Delsarte–Yudin and Cohn–Woo three-point bounds for 36 particles on the sphere S⁶ with the Gaussian core exp(−3r²)

N = 36 classical particles lie on the unit sphere in ℝ⁷, and r is the chord between two. The energy E sums exp(−3r²) over all 630 pairs, and E₀ is its minimum.

Bounds are rounded outwards (lower ones down, upper ones up). The percentages that pairs and triples leave or close come from the printed bounds, and shares of the slack are rounded so that they add up.

With t = x·y = 1 − r²/2, a pair has f(t) = exp(6t − 6). The zonal polynomials of S⁶ are P₁ = t, P₂ = (7t² − 1)/6, P₃ = (3t³ − t)/2, P₄ = (33t⁴ − 18t² + 1)/16, P₅ = (143t⁵ − 110t³ + 15t)/48, … By the addition theorem, each structure factor S_k = 1 + (1/18) Σ_pairs P_k(t) is a sum of squares. For h = Σ c_k P_k,
E = 648 c₀ − 18 h(1) + Σ_pairs (f − h) + 18 Σ_(k≥1) c_k S_k,
so E₀ ≥ 648 c₀ − 18 h(1) if h ≤ f and c₁, c₂, … ≥ 0.

Where should h touch f? The uniform moments are ⟨t^j⟩ = 0, 1/7, 0, 1/21, 0, … If S₁ to S_m vanished, a particle's 35 partners would have Σ t^j = 36⟨t^j⟩ − 1 = −1, 29/7, −1, 5/7, −1, … up to j = m. Rule m, the Gauss or Radau quadrature for these sums, puts w partners at each root t of a polynomial. As f's derivatives are nonnegative, its Hermite interpolant there is an h ≤ f. Each has c_k ≥ 0, and proves E₀ ≥ 18 Σ w f. The last column is the rule's own 1 + Σ w P_(m+1)(t), which no real configuration can make negative. All entries are calculated from the unrounded t and w.
m | polynomial | t (w) | f(t) | lower bound | S_(m+1)
1 | 35t + 1 | −1/35 (35) | 0.002088 | 1.31 | −4.8
2 | (t + 1)(119t − 11) | −1 (3.88), 0.092 (31.12) | 6.144×10⁻⁶, 0.004316 | 2.41 | −4.3
3 | 98t² + 21t − 11 | −0.459 (13.59), 0.245 (21.41) | 0.0001579, 0.01075 | 4.183 | −0.072
4 | (t + 1)(99t² + 20t − 11) | −1 (0.08), −0.449 (13.72), 0.247 (21.2) | 6.144×10⁻⁶, 0.0001673, 0.01093 | 4.212 | 2.1
At m = 5, 3t³ + 63t² + 13t − 7 has a root outside (−1, 1). Rule 4 has S₆ = 1.9, S₇ = 0.13, S₈ = 0.75, S₉ = 1.2, S₁₀ = 1.2, and nothing negative up to k = 18, so by duality those degrees add nothing.

For an explicit h of degree 4, round the nodes to −1, −0.45, −0.45, 0.25, 0.25 (doubled where h is tangent). Calculated unrounded and shown to 6 decimals, f's divided differences are
order 0: 0.000006, 0.000167, 0.000167, 0.011109, 0.011109
order 1: 0.000292, 0.001, 0.015632, 0.066654
order 2: 0.001287, 0.020904, 0.072889
order 3: 0.015693, 0.074264
order 4: 0.046857
h = 0.000006 + 0.000292(t + 1) + 0.001287(t + 1)(t + 0.45) + 0.015693(t + 1)(t + 0.45)² + 0.046857(t + 1)(t + 0.45)²(t − 0.25)
= 0.001683 + 0.016033t + 0.060507t² + 0.093007t³ + 0.046857t⁴
= 0.012558 + 0.047036 P₁ + 0.07377 P₂ + 0.062005 P₃ + 0.022718 P₄.
Here f − h = (t + 1)(t + 0.45)²(t − 0.25)² f⁽⁵⁾(ξ)/120 ≥ 0, h(1) = 0.21809 and E₀ ≥ 4.21.

Could real particles follow rule 4? Call its shells A, B, C. The polynomials ℓ_a = Σ ℓ_ak P_k that are 1 on shell a and 0 on the others are 0.0462 + 0.2941 P₁ + 1.2479 P₂, 0.2722 − 1.9622 P₁ − 2.2344 P₂, 0.6815 + 1.668 P₁ + 0.9865 P₂. Sums of their products would be uniform averages, so a pair in shell c, at t, would carry 36 Σ ℓ_ak ℓ_bk P_k(t)/n_k − ℓ_a(1)δ_bc − ℓ_b(1)δ_ac triangles with the other sides a and b, where n_k = 1, 7, 27 counts harmonics. The table uses the unrounded t and ℓ, and takes each triangle on one of its sides.
ab on c | Gram determinant | count
AA on A | −4 | −1.468
AB on A | −2.101 | 3.628
AC on A | −0.567 | −3.084
BB on A | −0.808 | −10.476
BC on A | −0.041 | 20.573
CC on A | −0.245 | 3.71
BB on B | 0.213 | 2.079
BC on B | 0.635 | 10.704
CC on B | 0.621 | 10.382
CC on C | 0.847 | 13.465
The count is negative for AA on A, AC on A and BB on A. The count is positive, although a negative determinant forbids the triangle, for AB on A, BC on A and CC on A.

For three distinct particles x, y, z let u = x·y, v = x·z, p = y·z − uv and q = (1 − u²)(1 − v²). The zonal polynomials of the azimuths about x become Q₀ = 1, Q₁ = p, Q₂ = (6p² − q)/5, Q₃ = (8p³ − 3pq)/5, Q₄ = (80p⁴ − 48p²q + 3q²)/35, Q₅ = (24p⁵ − 20p³q + 3pq²)/7, … Averaged over triples, M_k[i, j] = 34⟨u^i v^j Q_k⟩ + ⟨u^(i+j) (1 − u²)^k⟩ is positive semidefinite, by the same addition theorem, and the Gram determinant requires q ≥ p². A semidefinite program adds this up to total degree D, and interval arithmetic verifies its bound.
D | moments | nearest shells t (w) with w > 0.06, uncertified | lower bound | seconds
8 | 40 | −0.83 (0.1), −0.45 (13.7), 0.25 (21.2) | 4.220 | 0.3
10 | 66 | −0.75 (0.3), −0.45 (13.2), −0.17 (0.5), 0.25 (21) | 4.227 | 1.3
12 | 101 | −0.77 (0.1), −0.49 (8.3), −0.37 (5.5), 0.13 (1.3), 0.25 (19.9) | 4.235 | 3.4
14 | 146 | −0.52 (5.5), −0.41 (8.2), −0.12 (0.3), 0.23 (10.9), 0.27 (10.1) | 4.238 | 5.2
16 | 203 | −0.45 (13.9), 0.25 (21.1) | 4.239 | 15
At D = 16 the partners aren't all resolved into sharp shells. Each t is a group's mean, and the rms spread about the means is 0.05.

The best of 1000 numerical descents has, numerically, 5 kinds of site (15 + 10 + 5 + 3 + 3), with t from −0.629 to 0.346. Its verified energy gives 4.239 ≤ E₀ ≤ 4.381. Pairs alone leave 3.9% of the upper bound. Triples close 4.7% of that at D = 8, 8.9% at D = 10, 13.6% at D = 12, 15.4% at D = 14 and 16.0% at D = 16, leaving 3.2%.

At D = 12 the gain over pairs (uncertified) falls to 40% without M₁, 59% without M₂ and 30% without M₃. It stays above 95% without any one of q ≥ p², M₀, M₄ and M₅. These tests don't cover the other constraints. At D = 16, S₁ to S₆ are 0, 0.00017, 0, 0.0072, 2.1, 1.7 in the relaxed optimum (where 0 means under 10⁻⁴) and 3.9×10⁻⁵, 0.00095, 0.046, 0.081, 2.0, 1.6 in the trial. On the trial, the certificate's slack comes from M₃ (34%), M₀ (21%), penalized triangles (18%), M₂ (11%), M₁ (7%), M₆ (6%) and smaller terms (3%).